Casimir bounds for V₁₅ as an open chain of 15

Sites 1, 2, 4, 5, 7, 9, 11, 12, 14, 15 are V³⁺ (s = 1); sites 3, 6, 8, 10, 13 are V⁴⁺ (s = 1/2). H = Σ J Sᵢ·Sⱼ over 14 bonds (model values, cm⁻¹):
J = 60 on 7–8, 8–9
J = 30 on 4–5, 11–12
J = 20 on 1–2, 2–3, 3–4, 5–6, 6–7, 9–10, 10–11, 12–13, 13–14, 14–15
Bound E₀, the lowest of its 1,889,568 energies, by splitting H into solvable pieces.

Bounds are rounded outwards (lower ones down, upper ones up). Gaps, the slack and its shares come from the printed numbers.

If H is a sum of pieces, E₀ is at least the sum of their lowest eigenvalues. S(A) sums the spins on the sites A, so S(A)² = Σ s(s+1) + 2Σ Sᵢ·Sⱼ. Two such spins of sizes a and b, coupled to c (written a ⊗ b → c), have S(A)·S(B) = [c(c+1) − a(a+1) − b(b+1)]/2. Images are under (1 15)(2 14)(3 13)(4 12)(5 11)(6 10)(7 9).

Minimizing each bond, E₀ ≥ −2×20×1×(1 + 1) − 8×20×(1/2)×(1 + 1) − 2×30×1×(1 + 1) − 2×60×(1/2)×(1 + 1) = −480. That would need S₂·S(1,3) = −2 − 1 = −3, below its minimum −2.5.

A star is a site with some of its neighbours. A linear program shares the couplings among stars:
  20 S₂·S(1,3) ≥ −20×1×(3/2 + 1) = −50; likewise S₁₄·S(13,15)
  20 S₄·S(3,5) ≥ −20×1×(3/2 + 1) = −50; likewise S₁₂·S(11,13)
  20 S₆·S(5,7) ≥ −20×(1/2)×(2 + 1) = −30; likewise S₁₀·S(9,11)
  60 S₈·S(7,9) ≥ −60×(1/2)×(2 + 1) = −90
  10 S₄·S₅ ≥ −10×1×(1 + 1) = −20; likewise S₁₁·S₁₂
Pairs in several pieces get their full J: 20 + 10 = 30 on 4–5 (and pairs equivalent by symmetry). So E₀ ≥ −2×50 − 2×50 − 2×30 − 90 − 2×20 = −390.

Any state's mean energy bounds E₀ from above. A collinear state with 2, 4, 6, 8, 10, 12, 14 down satisfies every bond and gives −4×30 − 2×20 − 8×10 = −240. In a coupled state Sᵢ acts as gᵢS(A) (projection theorem), with g = 1 at first. Joining A to B adds the energy K times the product S(A)·S(B), where K = Σ J gᵢgⱼ over the bonds between them:
  Align S(1,3) to 3/2: g = 1/3 for s = 1/2 and 2/3 for s = 1.
  Align S(7,9) to 2: g = 1/2.
  Align S(13,15) to 3/2: g = 1/3 for s = 1/2 and 2/3 for s = 1.
  S(1,3) with S₂, 3/2 ⊗ 1 → 1/2: product (0.75 − 3.75 − 2)/2 = −2.5, K = 20×(2/3) + 20×(1/3) = 20, energy −50; g scales by (3.75 − 2.5)/0.75 = 5/3 and −2/3.
  S(7,9) with S₈, 2 ⊗ 1/2 → 3/2: product (3.75 − 6 − 0.75)/2 = −1.5, K = 2×60×(1/2) = 60, energy −90; g scales by (6 − 1.5)/3.75 = 6/5 and −1/5.
  S(13,15) with S₁₄, 3/2 ⊗ 1 → 1/2: product (0.75 − 3.75 − 2)/2 = −2.5, K = 20×(1/3) + 20×(2/3) = 20, energy −50; g scales by (3.75 − 2.5)/0.75 = 5/3 and −2/3.
  S₁₁ with S(13,14,15), 1 ⊗ 1/2 → 3/2: product (3.75 − 2 − 0.75)/2 = 0.5, K = 0, energy 0; g scales by (2 + 0.5)/3.75 = 2/3 and 1/3.
  S(11,13,14,15) with S₁₂, 3/2 ⊗ 1 → 1/2: product (0.75 − 3.75 − 2)/2 = −2.5, K = 30×(2/3) + 20×(5/27) = 640/27, energy −1600/27; g scales by (3.75 − 2.5)/0.75 = 5/3 and −2/3.
  S(1,2,3) with S₅, 1/2 ⊗ 1 → 3/2: product (3.75 − 0.75 − 2)/2 = 0.5, K = 0, energy 0; g scales by (0.75 + 0.5)/3.75 = 1/3 and 2/3.
  S(1,2,3,5) with S₄, 3/2 ⊗ 1 → 1/2: product (0.75 − 3.75 − 2)/2 = −2.5, K = 20×(5/27) + 30×(2/3) = 640/27, energy −1600/27; g scales by (3.75 − 2.5)/0.75 = 5/3 and −2/3.
  S(1…5) with S(7,8,9), 1/2 ⊗ 3/2 → 2: product (6 − 0.75 − 3.75)/2 = 0.75, K = 0, energy 0; g scales by (0.75 + 0.75)/6 = 1/4 and 3/4.
  S(1…5,7,8,9) with S₆, 2 ⊗ 1/2 → 3/2: product (3.75 − 6 − 0.75)/2 = −1.5, K = 20×(5/18) + 20×(9/20) = 131/9, energy −131/6; g scales by (6 − 1.5)/3.75 = 6/5 and −1/5.
  S(1…9) with S(11…15), 3/2 ⊗ 1/2 → 2: product (6 − 3.75 − 0.75)/2 = 0.75, K = 0, energy 0; g scales by (3.75 + 0.75)/6 = 3/4 and 1/4.
  S(1…9,11…15) with S₁₀, 2 ⊗ 1/2 → 3/2: product (3.75 − 6 − 0.75)/2 = −1.5, K = 20×(81/200) + 20×(5/18) = 1229/90, energy −1229/60.
So E₀ ≤ −2×50 − 90 − 2×1600/27 − 131/6 − 1229/60 < −350.83, with S = 3/2.

method | certified E₀ | relative gap to −367.17
14 bonds | ≥ −480.00 | 31%
+ 13 stars | ≥ −390.00 | 6.2%
+ mixtures of S(A)², S(B)², S(A)·S(B) on pairs, ≤ 6 connected sites, stars or bicliques (0.1 s) | ≥ −390.00 | 6.2%
SDP, ⟨O†O⟩ ≥ 0 for O linear in the spins (56 moments, <0.1 s) | ≥ −542.93 | 48%
SDP, O quadratic (2615 moments, 8 s) | ≥ −370.63 | 0.94%
collinear | ≤ −240.00 | 35%
coupled | ≤ −350.83 | 4.5%
matrix-product state (54 multiplets kept, S = 3/2, 1 s) | ≤ −367.17 | 0

Uncertified ⟨Sᵢ·Sⱼ⟩, averaged over images, in the matrix-product state (coupled state in brackets): −1.790 (−1.667) on 1–2, −0.633 (−0.833) on 2–3, −0.610 (−0.463) on 3–4, −1.744 (−1.667) on 4–5, −0.551 (−0.417) on 5–6, −0.774 (−0.641) on 6–7, −0.735 (−0.750) on 7–8. The last split's slack, −367.17 + 390 = 22.83, divides among its pieces by how far their means in that state (from unrounded correlations) exceed their minima:
piece | mean | minimum | share with images
20 S₆·S(5,7) | −26.5 | −30 | 31%
20 S₄·S(3,5) | −47.1 | −50 | 25%
10 S₄·S₅ | −17.44 | −20 | 22%
20 S₂·S(1,3) | −48.45 | −50 | 14%
60 S₈·S(7,9) | −88.2 | −90 | 8%